Weighted clusters for the spin-1/2 Heisenberg model on the hyperhoneycomb lattice, J = (1, 0.5)

Spins 1/2 sit on the infinite hyperhoneycomb lattice (the three-coordinated net (10,3)-b). Its 3D cell has four sites (A1 to A4), and A2(0,1,0) is A2 shifted by (0,1,0) cells. Each cell's six bonds form two symmetry classes:
class 1, J₁ = 1: A1–A4, A2–A3 (making dimers)
class 2, J₂ = 0.5: A1–A2, A1–A2(0,1,0), A3–A4(0,0,−1), A3–A4(1,0,−1) (making chains)
H = Σ J Sᵢ·Sⱼ counts each bond once, with ħ = 1. Bound the ground-state energy per site, e.

Bounds are rounded outwards (lower ones down, upper ones up). Unless stated otherwise, gaps and percentages come from the printed numbers.

Let c₁, c₂ be the means of ⟨S·S⟩ over each class. Then e = 0.5 c₁ + 0.5 c₂. Adding angular momenta shows c₁ + c₂ ≥ −1 on a two-arm star (A1, A2, A4). Multiplying by 0.5 gives e ≥ −0.5000.

Any state bounds e from above. These repeat a unit along the given cell vectors, perhaps with commuting or disjoint gates on top, so that interval arithmetic can evaluate them on the infinite lattice.
optimized unit | repeated by | e ≤
four unentangled spins | (1,0,0) (0,1,0) (0,0,1) | −0.25 + 10⁻⁶
four spins with 6 commuting gates exp(−iθSᶻSᶻ), one a bond, in local axes | (1,0,0) (0,1,0) (0,0,1) | −0.3811
one 16-site cluster | (1,1,0) (1,1,−2) (1,−1,0) | −0.3883
one 12-site cluster joined by three 4-site gates | (1,2,−1) (1,0,0) (0,1,1) | −0.3981

For Anderson's cluster bound, spread one cell's total couplings, 2 for c₁ and 2 for c₂, over the matching terms in a cluster, to make an operator W. Averaged over its symmetry copies, ⟨W⟩ = 4e in the ground state, so e ≥ λ/4 for its lowest eigenvalue λ. The weights can be tuned, and other terms added with weights that cancel over equivalent places, since neither changes that average. These are six of 43 clusters tried with tuned weights, each the best trade-off of bound and simplicity in its size range, except III, picked as a weaker contrast:
I, a class-2 bond with three of its four neighbours: A1, A2, A3, A4, A1(0,−1,0)
II, A1 with its three neighbours and four further sites: A1, A4, A2, A2(0,1,0), A3, A3(0,1,0), A3(0,0,1), A3(−1,0,1)
III, a class-1 bond with its four neighbours and four further sites: A1, A4, A2, A2(0,1,0), A3(0,0,1), A3(−1,0,1), A1(0,1,0), A1(0,−1,0), A4(1,0,0), A4(−1,0,0)
IV, a class-2 bond with its four neighbours and five further sites: A1, A2, A3, A4, A1(0,−1,0), A2(0,1,0), A3(0,1,0), A4(0,−1,0), A1(0,1,0), A3(0,0,1), A3(−1,0,1)
V, A1 with its three neighbours and eight further sites: A1, A4, A2, A2(0,1,0), A3, A3(0,1,0), A3(0,0,1), A3(−1,0,1), A1(0,1,0), A1(0,−1,0), A2(0,0,1), A2(−1,0,1)
VI, A1 with its three neighbours and twelve further sites: A1, A4, A2, A2(0,1,0), A3, A3(0,1,0), A3(0,0,1), A3(−1,0,1), A1(0,1,0), A1(0,−1,0), A4(0,1,0), A4(0,−1,0), A4(1,0,0), A4(−1,0,0), A2(0,0,1), A2(−1,0,1)

The table has certified lower bounds on e, with the number of free weights in brackets. The gap is from a row's best bound to the best trial state's energy, relative to that energy's magnitude, 0.3981.
cluster | sites | bonds by class | equal weights | tuned weights | added pair terms | added four-site terms | gap | seconds
I | 5 | 2+2 | −0.4637 | −0.4420 (2) | −0.4419 (4) | −0.4419 (5) | 11% | <0.1
II | 8 | 3+4 | −0.4549 | −0.4243 (2) | −0.4213 (5) | −0.4213 (11) | 5.8% | 0.3
III | 10 | 1+8 | −0.5682 | −0.4423 (1) | −0.4320 (2) | none free | 8.5% | 0.3
IV | 11 | 4+6 | −0.4447 | −0.4198 (7) | −0.4146 (30) | not run | 4.1% | 1
V | 12 | 5+6 | −0.4424 | −0.4171 (4) | −0.4145 (15) | −0.4141 (126) | 4.0% | 8
VI | 16 | 7+8 | −0.4402 | −0.4151 (6) | −0.4123 (31) | not run | 3.6% | 25
On VI, tuned weights close 60% of the gap from −0.4402 and added pair terms 6.7%. The 8 sites of II beat the 10 of III by 0.0107.

Number the sites of V from 1 to 12. Each row's terms share its weight evenly.
for | terms | equal weight | mean in a ground state of that W | tuned weight
c₁ | 1–2 | 0.4 | −0.563 | 1.3
c₁ | 3–5, 4–6 | 0.8 | −0.530 | 0.5
c₁ | 7–11, 8–12 | 0.8 | −0.693 | 0.2
c₂ | 1–3, 1–4 | 2/3 | −0.215 | 1
c₂ | 2–7, 2–8 | 2/3 | −0.218 | 0.8
c₂ | 3–10, 4–9 | 2/3 | −0.415 | 0.2
Equal weights let c₂ be −0.415 on 3–10 but −0.215 on the equivalent 1–3. Tuning gives these two terms the weights 0.10 and 0.50, and both means become −0.216 in a mixture of the tuned W's lowest states. For total Sᶻ = 0, 1, 2, 3, 4, W's lowest levels are −1.6686, −1.6686, −1.6067, −1.5199, −1.2002, and no other sector goes below the least of them. With these rounded weights, interval Cholesky factorization proves W ≥ −1.6686, so e ≥ −0.4172. The table's −0.4171 comes from a separate certificate, with the weights tuned to seven decimals.

That optimum still tells apart operators that the lattice makes equivalent. Added terms equalize the sets (a) and (b) in turn, each the best of up to four tried, using six of the eleven further free weights.
set | added terms | mean just before its turn | weight
(a) | S·S on 1–5, 1–6 | 0.150 | 0.08
(a) | S·S on 1–7, 1–8 | 0.152 | −0.01
(a) | S·S on 2–3, 2–4 | 0.152 | 0.1
(a) | S·S on 2–11, 2–12 | 0.154 | −0.43
(a) | S·S on 5–10, 6–9 | 0.179 | 0.26
(b) | S·S on 1–9, 1–10 | 0.084 | −0.16
(b) | S·S on 3–4 | 0.103 | 0.04
(b) | S·S on 7–8 | 0.153 | 0.12
The six earlier weights are now 1.51, 0.41, 0.08, 1.11, 0.61, 0.28. With this rounding, W ≥ −1.6583, so e ≥ −0.4146, a gain of 0.0026. With unrounded weights, the two steps bring 49% and 51% of the gain. The table's −0.4145 comes from a separate certificate, with all 15 free weights tuned to seven decimals.

The best lower bound is the table's entry for VI with added pair terms, whose certificate isn't printed. So −0.4123 ≤ e ≤ −0.3981, which is 0.1481 to 0.1623 below the unentangled state's −0.25. Quantum Monte Carlo on 1024 sites at temperature 1/40 gives an uncertified −0.4025 ± 0.0001, 69% of the way from the lower bound to the upper.
uncertified mean | optimum of cluster VI | best trial state | difference × coefficient in e
c₁ | −0.6377 | −0.7030 | −0.0327
c₂ | −0.1868 | −0.0933 | 0.0468
The last column adds up to 0.0141, which differs from cluster VI's gap of 0.0142 owing to rounding.

Retuning cluster V, without added terms, at other values of J₂ gives these bounds, beside its uncertified means:
J₂ | e ≥ | c₁ | c₂
−0.1 | −0.3760 | −0.75 | 0.02
0.1 | −0.3761 | −0.75 | −0.02
0.3 | −0.3868 | −0.72 | −0.09
0.7 | −0.4720 | −0.49 | −0.32
0.9 | −0.5423 | −0.41 | −0.37
1.3 | −0.7027 | −0.31 | −0.42
Used as a trial state at another J₂, the original ground state has energy e + (c₂)(J₂ − 0.5), which can't be below that row's bound. Since e ≤ −0.3981, J₂ = 0.9 gives c₂ ≥ (−0.5423 + 0.3981)/0.4 ≥ −0.361 and J₂ = 0.3 gives c₂ ≤ (−0.3868 + 0.3981)/(−0.2) ≤ −0.056.